XY square-lattice fragment of five spins with a mode that reaches one spin

With Pauli matrices X, Y, Z, and no cut-off on the quanta, whose energy is the unit,
H = h + a†a + gV(a + a†), g = 2,
h = X₁X₂ + Y₁Y₂ + X₂X₃ + Y₂Y₃ + X₂X₅ + Y₂Y₅ + X₃X₄ + Y₃Y₄ + X₄X₅ + Y₄Y₅,
V = X₅.
Enclose the lowest energy E.

Bounds are rounded outwards (lower ones down, upper ones up). Gaps come from the printed numbers.

h has the lowest level −6.422. With |A|² = A†A, dropping |a + gV|² leaves h − 4V² ≥ −10.423, where
V² = 1.
The bound ignores the commutators
C = [h, V] = −2i(Y₂Z₅ + Y₄Z₅),
D = [V, C] = −4(Y₂Y₅ + Y₄Y₅),
C†C = 8 + 8Y₂Y₄.

Eigenstates have ⟨[H, Va]⟩ = ⟨(C − V)a − gV²⟩ = 0. Adding cg times this and its adjoint turns the square into |a + g(1 − c)V − gcC|², and leaves h − g²[(1 + c²)V² − c(1 − c)D + c²C†C]. Its lowest level, a lower bound on E for any c, is at least −10.076 at c = 0.02, −9.954 at 0.03, −9.827 at 0.05, −10.295 at 0.1 and −11.691 at 0.15 (near the best of eleven values tried, 10 ms in all). For c = 0.05 the operator is
h − 4.01V² + 0.19D − 0.01C†C = −4.09 + X₁X₂ + Y₁Y₂ + X₂X₃ + Y₂Y₃ + X₂X₅ + X₃X₄ + Y₃Y₄ + X₄X₅ − 0.08Y₂Y₄ + 0.24(Y₂Y₅ + Y₄Y₅).

The adiabatic bound works with the coordinate q = (a + a†)/2 instead. The zero-point energy of an oscillator of frequency κ gives a†a ≥ (1 − κ²)q² − (1 − κ)/2, and what is left can be minimized at each q. The lowest level of h + 4qV is concave in q, so it lies above its chords, and its slope is at most 4 in size. At q = 0, ±0.4, …, ±2.4 it is at least −6.423, −7.637, −9.111, −10.65, −12.213, −13.789, −15.372. With κ = 0.05 the worst piece is −5.909 − 3.94q + 0.9975q² − 0.475, at q ≈ 1.975, so E ≥ −10.275. A finer and wider grid gives −10.274 at κ = 0.05, and a coherent state at q = 2 gives E ≤ −9.788.

Ritz gives −7.585 with 1 quantum, −8.355 with 2, −9.212 with 4, −9.740 with 8 and −9.7952037 with 16. From below, E ≥ x if every 32×32 pivot Fₙ = h + n − x − (n + 1)g²VFₙ₊₁⁻¹V is positive, where a completed square shows Fₙ ≥ n/2 for large n. With that and Ritz at 37 quanta, E is in [−9.7952127, −9.7952126] (90 ms). Relative to the shift from h's level (≈ 3.37) the gaps are 19% (square), 0.94% (commutator) and 14% (adiabatic).

uncertified means | h | D | C†C
lowest level at c = 0 | −6.42 | 5.14 | 11.73
at c = 0.05 | −6.06 | 1.79 | 9.77
Ritz state, with ⟨a†a⟩ ≈ 3.9 | −5.90 | 1.03 | 9.64

As g varies, with the lower bounds on the left:
g | square | commutator (c) | adiabatic (κ) | E | coherent state
0.5 | −6.673 | −6.585 (0.15) | −6.782 (0.65) | [−6.548, −6.547] | −6.513
1 | −7.423 | −7.128 (0.1) | −7.433 (0.25) | [−7.044, −7.043] | −7.003
1.5 | −8.673 | −8.192 (0.1) | −8.582 (0.1) | [−8.126, −8.125] | −8.110
2 | −10.423 | −9.827 (0.05) | −10.274 (0.05) | [−9.796, −9.795] | −9.788
3 | −15.423 | −14.755 (0.03) | −15.225 (0.05) | [−14.729, −14.728] | −14.726
4 | −22.423 | −21.795 (0.02) | −22.203 (0) | [−21.703, −21.702] | −21.702